Quenched free energy of a disordered directed polymer on three lanes

A directed path runs along three lanes, and at each step stays, with weight x, or moves to an adjacent lane. It then gains the weight u, v or w of the lane it is in. Steps are independently of type A with (u, v) = (1, 5) or B with (u, v) = (5, 1), with probabilities 4/5 and 1/5, and x = 4 and w = 1 throughout. Bound γ = lim ⟨ln Z⟩/N = −βf per step.

Bounds are rounded outwards (lower ones down, upper ones up), as are the least and greatest ratios below. Gaps come from the printed numbers.

The state is the lane. From the old state (row) to the new (column), the transfer matrices are A = [4 5 0; 1 20 1; 0 5 4] and B = [20 1 0; 5 4 1; 0 1 4].

By Jensen, averaging Z itself bounds γ from above: (4/5)A + (1/5)B = [36 21 0; 9 84 5; 0 21 20]/5 has the characteristic polynomial 25λ³ − 700λ² + 5130λ − 10584 and top eigenvalue 17.8161, so γ ≤ 2.8802. Multiplying each type's matrix by some c > 0 only adds ⟨ln c⟩ to γ, but can improve this annealed bound (Morita). Annealing shifts the types' frequencies to 0.918 and 0.082, and c = (1, 2) counters that. It gives [56 22 0; 14 88 6; 0 22 24]/5, with eigenvalue 19.4531, and subtracting (1/5) ln 2 leaves γ ≤ 2.8294. Such weights on runs of 2, 3 and 4 steps give 2.8194, 2.81845 and 2.818299. From below, ln Z is convex in the entries' logarithms, so each entry may be replaced by its geometric mean: [5.51892 3.62390 0; 1.37973 14.4956 1; 0 3.62390 4] has eigenvalue 15.3254, and γ ≥ 2.7295.

End the product of matrices with the column e = (1, 3, 1), which doesn't change γ. A step M after the k steps W multiplies Z by a weighted mean of the ratios of WMe's components to We's, whatever came earlier. So the mean logarithms of the least and greatest ratio bound γ.
k = 0: Ae = (19, 62, 19): 19 to 62/3; Be = (23, 18, 7): 6 to 23. So (4/5) ln 19 + (1/5) ln 6 ≤ γ ≤ (4/5) ln(62/3) + (1/5) ln 23, or 2.713 ≤ γ ≤ 3.050.
k = 1: AAe = (386, 1278, 386): 386/19 to 639/31; ABe = (182, 390, 118): 118/19 to 182/19; BAe = (442, 362, 138): 442/23 to 181/9; BBe = (478, 194, 46): 46/7 to 478/23. So (16/25) ln(386/19) + (4/25) ln(118/19) + (4/25) ln(442/23) + (1/25) ln(46/7) ≤ γ ≤ (16/25) ln(639/31) + (4/25) ln(182/19) + (4/25) ln(181/9) + (1/25) ln(478/23), or 2.767 ≤ γ ≤ 2.900.
k = 2: AAAe = (7934, 26332, 7934): 20.554 to 20.605; AABe = (2678, 8100, 2422): 6.274 to 6.938; ABAe = (3578, 7820, 2362): 1789/91 to 782/39; ABBe = (2882, 4404, 1154): 577/59 to 1441/91; BAAe = (8998, 7428, 2822): 20.357 to 20.520; BABe = (4030, 2588, 862): 431/69 to 155/17; BBAe = (9202, 3796, 914): 19.251 to 457/23; BBBe = (9754, 3212, 378): 189/23 to 20.406. The unrounded ratios give 2.792 ≤ γ ≤ 2.847.
k = 3: AAAAe = (163396, 542508, 163396): 20.594 to 20.603; AAABe = (51212, 167100, 50188): 6.325 to 6.455; AABAe = (53412, 162340, 48548): 19.944 to 20.045; AABBe = (33548, 92116, 26636): 10.997 to 12.528; ABAAe = (73132, 160380, 48428): 20.439 to 20.509; ABABe = (29060, 56652, 16388): 6.938 to 8.122; ABBAe = (55788, 86036, 22636): 19.357 to 19.616; ABBBe = (55076, 74372, 17572): 15.227 to 19.111; BAAAe = (185012, 152932, 58068): 20.561 to 20.589; BAABe = (61660, 48212, 17788): 6.303 to 6.853; BABAe = (79380, 51532, 17268): 19.697 to 20.033; BABBe = (62044, 33180, 9020): 10.464 to 15.396; BBAAe = (187388, 77524, 18716): 20.363 to 20.478; BBABe = (83188, 31364, 6036): 6.603 to 9.041; BBBAe = (187836, 62108, 7452): 19.257 to 138/7; BBBBe = (198292, 61996, 4724): 12.497 to 20.330. The unrounded ratios give 2.807 ≤ γ ≤ 2.829.

Gaps are relative to the plain annealed bound's excess over the last row's midpoint, 0.0619.
k | sequences | γ ≥ | γ ≤ | gap | time
3 | 16 | 2.807 | 2.829 | 36% | <0.01 s
4 | 32 | 2.8143 | 2.8220 | 12% | <0.01 s
5 | 64 | 2.8168 | 2.8196 | 4.5% | <0.01 s
6 | 128 | 2.8177 | 2.8188 | 1.8% | <0.01 s
7 | 256 | 2.81808 | 2.81845 | 0.60% | <0.01 s
8 | 512 | 2.81820 | 2.81834 | 0.23% | <0.01 s
10 | 2,048 | 2.818265 | 2.818283 | 0.029% | 0.01 s
12 | 8,192 | 2.8182734 | 2.8182757 | 0.0037% | 0.05 s
14 | 32,768 | 2.81827447 | 2.81827475 | 0.00045% | 0.2 s

The periodic chain AABAA grows at 2.7834 per step, below γ. Long pure stretches, with eigenvalues 12 + √74 and 20.3078, give 3.0225, above γ.